Energy bounds for the spin-½ Heisenberg chain with bonds from the substitution A → AABB, B → A

An infinite chain has spins Sₙ of length ½ (ħ = 1). A bond of type A adds −0.5 Sₙ·Sₙ₊₁ to H, and one of type B adds Sₙ·Sₙ₊₁. The letters are those of the infinite word that A → AABB, B → A generates. Bound the ground-state energy per site, e.

Bounds are rounded outwards (lower ones down, upper ones up). Gaps come from the printed bounds.

The word begins AABBAABBAAAABBAABBAAAABB. The letter counts transform by [[2, 1], [2, 0]], with leading eigenvalue 1 + √3, so A and B have frequencies √3/3 and (3 − √3)/3. Counting longer words in the substituted ones gives theirs likewise. Share each term equally among the windows of three spins that hold it. H is the sum of the windows' operators, so e is at least the mean of their lowest levels.

bonds | frequency | operator | lowest level
AA | (−1 + √3)/2 | −0.25 S₁·S₂ − 0.25 S₂·S₃ | −0.125
AB | (3 − √3)/6 | −0.25 S₁·S₂ + 0.5 S₂·S₃ | −(1 + 2√7)/16 ≈ −0.3932
BA | (3 − √3)/6 | 0.5 S₁·S₂ − 0.25 S₂·S₃ | −(1 + 2√7)/16 ≈ −0.3932
BB | (3 − √3)/6 | 0.5 S₁·S₂ + 0.5 S₂·S₃ | −0.5

So e ≥ −0.3177.

On four spins equal shares give −0.3015. Shares may depend on the word, if they still add up along the chain. These optimized and rounded ones do better:

bonds | frequency | operator | lowest level
AAA | (−3 + 2√3)/3 | −0.5 S₂·S₃ | −0.125
AAB | (3 − √3)/6 | 0 | 0
ABB | (3 − √3)/6 | −0.5 S₁·S₂ + 0.5 S₂·S₃ + 0.5 S₃·S₄ | −0.6008
BAA | (3 − √3)/6 | 0 | 0
BBA | (3 − √3)/6 | 0.5 S₁·S₂ + 0.5 S₂·S₃ − 0.5 S₃·S₄ | −0.6008

So e ≥ −0.2733.

On five spins equal shares give −0.2937. These optimized and rounded ones do better:

bonds | frequency | operator | lowest level
AAAA | (−3 + 2√3)/6 | −0.25 S₂·S₃ − 0.25 S₃·S₄ | −0.125
AAAB | (−3 + 2√3)/6 | −0.25 S₂·S₃ | −0.0625
AABB | (3 − √3)/6 | 0 | 0
ABBA | (3 − √3)/6 | −0.5 S₁·S₂ + S₂·S₃ + S₃·S₄ − 0.5 S₄·S₅ | −(1 + √14)/4 ≈ −1.18541
BAAA | (−3 + 2√3)/6 | −0.25 S₃·S₄ | −0.0625
BAAB | (2 − √3)/2 | 0 | 0
BBAA | (3 − √3)/6 | 0 | 0

So e ≥ −0.26985.

From above, cut the chain into blocks in symmetrized ground states, so that cut bonds average to zero. For example, open blocks have ground energies −0.125 for A, −0.750 for B, −0.375 for AAA, −0.908 for AAB and −1.094 for ABB. Optimized cuts give e ≤ −0.194 for blocks of up to 2 spins, −0.243 for 4, −0.250 for 6, −0.256 for 8, −0.2600 for 10, −0.2609 for 12 and −0.26309 for 14. With up to six, the main blocks are BBA (28% of the spins), ABB (26%) and BBAAA (24%). After 7 substitutions A and B become blocks of 1552 and 568 spins that tile the chain with the frequencies of A and B. On them, matrix-product states of bond dimension 16 have energies of at most −418.22 and −153.01, so the mean energy over the mean length gives e ≤ −0.26945.

In the optimized lower bounds below, each window may pass to the next any operator on their common spins, which can beat the shares printed above. A gap is the distance to −0.26945, as a fraction of |e| ≈ 0.26945.

spins | words | equal shares | gap | optimized | gap | time
3 | 4 | −0.3177 | 18% | −0.3177 | 18% | 0.1 s
4 | 5 | −0.3015 | 12% | −0.2715 | 0.76% | 0.2 s
5 | 7 | −0.2937 | 9.0% | −0.26985 | 0.15% | 0.3 s
6 | 8 | −0.289 | 7.3% | −0.26975 | 0.11% | 0.7 s
7 | 9 | −0.286 | 6.1% | −0.26967 | 0.082% | 1 s
8 | 10 | −0.284 | 5.4% | −0.26966 | 0.078% | 4 s

Hence −0.26966 ≤ e ≤ −0.26945. The lower bound comes from the optimized windows of eight spins in this table, by a separate certificate that is not printed.